Bound states of a tree with two attractive vertices and one lead

The wires are AB, AC, AD, DE, EF, FG, FH, HI, HJ of length 1. A half-infinite lead starts at D. A continuous ψ has the energy ∫ψ′² + Σαψ(vertex)², with α = −1/2 at B and F; α = 0 at A, I and J; α = 1 at G and H; α = 2 at C; α = 3 at D and E. Count the levels λ = −κ² below the continuum, and bound them.

Bounds on λ and κ are rounded outwards (lower ones down, upper ones up).

For given vertex values, named after the vertices, the least energy is approached with ψ linear on the wires and nearly constant on the leads:

3A² + B²/2 + 3C² + 5D² + 5E² + 5F²/2 + 2G² + 4H² + I² + J² − 2AB − 2AC − 2AD − 2DE − 2EF − 2FG − 2FH − 2HI − 2HJ
= (1/2)(B − 2A)² + 3(C − A/3)² + (2/3)(A − 3D/2)² + (7/2)(D − 2E/7)² + (33/7)(E − 7F/33)² + 2(G − F/2)² + (59/33)(F − 33H/59)² + (I − H)² + (144/59)(H − 59J/144)² + (85/144)J².

No square is negative, so nothing lies below zero.

Cutting every wire at its midpoint lowers all levels, and forcing ψ = 0 at a vertex's neighbours raises the lowest. Either way, each attractive vertex is left at the centre of a star, whose κ solves one equation.

vertex | cut star | pinned star
B | κ[tanh(κ/2)] = 1/2, κ ≤ 1.044 | unbound: Σ1/ℓ = 1 ≥ 1/2
F | κ[3 tanh(κ/2)] = 1/2, κ ≤ 0.586 | unbound: Σ1/ℓ = 3 ≥ 1/2

So the stars only exclude levels below −1.09.

With R the inverse of the zero-energy form's matrix, changing one α by −1/Rᵥᵥ makes that form singular, and a level passes through zero.

vertex | α | Rᵥᵥ | the count becomes
A | 0 | 186/85 | 1 for α < −85/186 ≈ −0.457
B | −1/2 | 914/85 | 1 for α < −271/457 ≈ −0.593
C | 2 | 49/85 | 1 for α < 13/49 ≈ 0.265
D | 3 | 26/85 | 1 for α < −7/26 ≈ −0.269
E | 3 | 21/85 | 1 for α < −22/21 ≈ −1.05
F | −1/2 | 66/85 | 1 for α < −59/33 ≈ −1.79
G | 1 | 59/85 | 1 for α < −26/59 ≈ −0.441
H | 1 | 59/85 | 1 for α < −26/59 ≈ −0.441
I | 0 | 144/85 | 1 for α < −85/144 ≈ −0.590
J | 0 | 144/85 | 1 for α < −85/144 ≈ −0.590